Lowest energy at 10 flux quanta per cell in a rectangular lattice with plane group p2mg

A spinless charge in the infinite plane has H = (−i∇ − A)² + V, with

V = −0.5 C₁ + 0.5 C₂
C₁ = sin x sin y
C₂ = sin x sin 2y

The coordinates are the phases bᵢ·r of the cell's reciprocal basis, so ∇² = ∂x² + 0.75∂y², with energies in units of ħ²b₁²/2m. Reciprocal vectors G = (h, j) have integer entries, and |G|² = h² + 0.75j². Lengths are in units of 1/b₁. The field B = curl A is uniform, and B times the cell's area is 2π × 10. Bound the bottom E₀ of the spectrum.

Bounds are rounded outwards (lower ones down, upper ones up) unless marked ≈, and the factors exp(−X/2) and √(1 − exp(−X)) below are rounded up. Percentages come from the printed numbers.

The cell's area is 4π²/√0.75, so B ≈ 1.378322, and without V the Landau levels are (2n + 1)B. Term by term V ≥ −(0.5×1 + 0.5×1) = −1, and subdividing the cell proves V ≥ v = −0.881. Hence E₀ ≥ B + v ≥ 0.497. By the diamagnetic inequality, E₀ is also at least its value with no field, which plane waves put above −0.053. To mix the two, let K = (−i∇ − A)² ≥ B and write H = 0.8K + (0.2K + V). The bracket is at least the bottom of −0.2∇² + V, which plane waves put above −0.275. So E₀ ≥ 0.8B − 0.275 ≥ 0.827, better than either.

Let P project on the lowest Landau level. It turns a wave exp(iG·r) into exp(−X/2) times a unitary, with X = |G|²/2B. These are the waves of V and V²:

wave | G² | sum of coefficients' sizes ≤ | X | exp(−X/2) ≤
C₁ | 1.75 | 1 | 0.6348 | 0.729
C₂ | 4 | 1 | 1.451 | 0.485
C₃ = cos y | 0.75 | 1 | 0.272 | 0.873
C₄ = cos 2y | 3 | 1 | 1.088 | 0.581
C₅ = cos 2x | 4 | 1 | 1.45 | 0.485
C₆ = cos 2x cos y | 4.75 | 1 | 1.723 | 0.423
C₇ = cos 3y | 6.75 | 1 | 2.45 | 0.294
C₈ = cos 2x cos 2y | 7 | 1 | 2.54 | 0.281
C₉ = cos 2x cos 3y | 10.75 | 1 | 3.90 | 0.143
C₁₀ = cos 4y | 12 | 1 | 4.35 | 0.114
C₁₁ = cos 2x cos 4y | 16 | 1 | 5.804 | 0.055

So ‖PVP‖ ≤ 0.5×0.729 + 0.5×0.485 = 0.607. Each wave leaks out of the level with amplitude √(1 − exp(−X)), so the squared coupling to higher levels is at most (0.5×0.686 + 0.5×0.876)² ≤ 0.610. It's also at most ‖PV²P‖, and
V² = 0.125 − 0.125 C₃ − 0.0625 C₄ − 0.125 C₅ + 0.125 C₆ + 0.125 C₇ + 0.0625 C₈ − 0.125 C₉ − 0.0625 C₁₀ + 0.0625 C₁₁
makes that at most 0.125 + 0.125×0.873 + 0.0625×0.581 + 0.125×0.485 + 0.125×0.423 + 0.125×0.294 + 0.0625×0.281 + 0.125×0.143 + 0.0625×0.114 + 0.0625×0.055 ≤ 0.467. The two blocks of H are at least B − 0.607 ≥ 0.7713 and 3B + v ≥ 3.2539. The 2×2 matrix with that diagonal and squared coupling 0.467 gives E₀ ≥ 0.595, which is no improvement. From above, the level's Gaussian state damps each wave by exp(−X). Centred at (1/2, 2/3)π, where C₁ ≈ 0.866 and C₂ ≈ −0.866, it gives E₀ ≤ 1.048.

The unitaries for (1, 0) and (0, 1) commute up to exp(±2πi × 1/10), so they reduce to 10×10 clock and shift matrices, times phases exp(iθ₁) and exp(iθ₂). Now let P keep N levels. At each θ, Ritz's method gives an upper bound. Any E < (2N + 1)B + v is a lower one if no eigenvalue falls below it on subtracting [PV²P − (PVP)²]/[(2N + 1)B + v − E] (Schur). The best state's energy is stationary in θ, so a grid of half-spacing δ misses it by at most ½Σ|V(G)|(|h| + |j|)²δ² ≈ 3.25δ², an allowance that the lower bounds include.

N | (2N + 1)B + v | E₀ ≥ | E₀ ≤ | width/(B − E₀) | allowance for θ | time
1 | 3.25 | 0.974 | 1.024 | 13% | 0.00099 | 0.2 s
2 | 6.01 | 0.992 | 1.004 | 3.1% | 0.00011 | 1.1 s
4 | 11.52 | 0.99465 | 0.99529 | 0.17% | 0.00011 | 1.7 s
8 | 22.55 | 0.99471 | 0.99483 | 0.031% | 0.00011 | 5.4 s

So 0.99471 ≤ E₀ ≤ 0.99483, and the lattice lowers the energy by between 0.38349 and 0.38362. The lowest level's upper bound alone finds 92% of the proved 0.38349. At other fields:

flux quanta | B | E₀ | B − E₀
0 | 0 | [−0.053, −0.052] | [0.052, 0.053]
5 | 0.6892 | [0.436, 0.438] | [0.251, 0.254]
10 | 1.378322 | [0.99471, 0.99483] | [0.38349, 0.38362]
20 | 2.7566 | [2.212, 2.213] | [0.543, 0.545]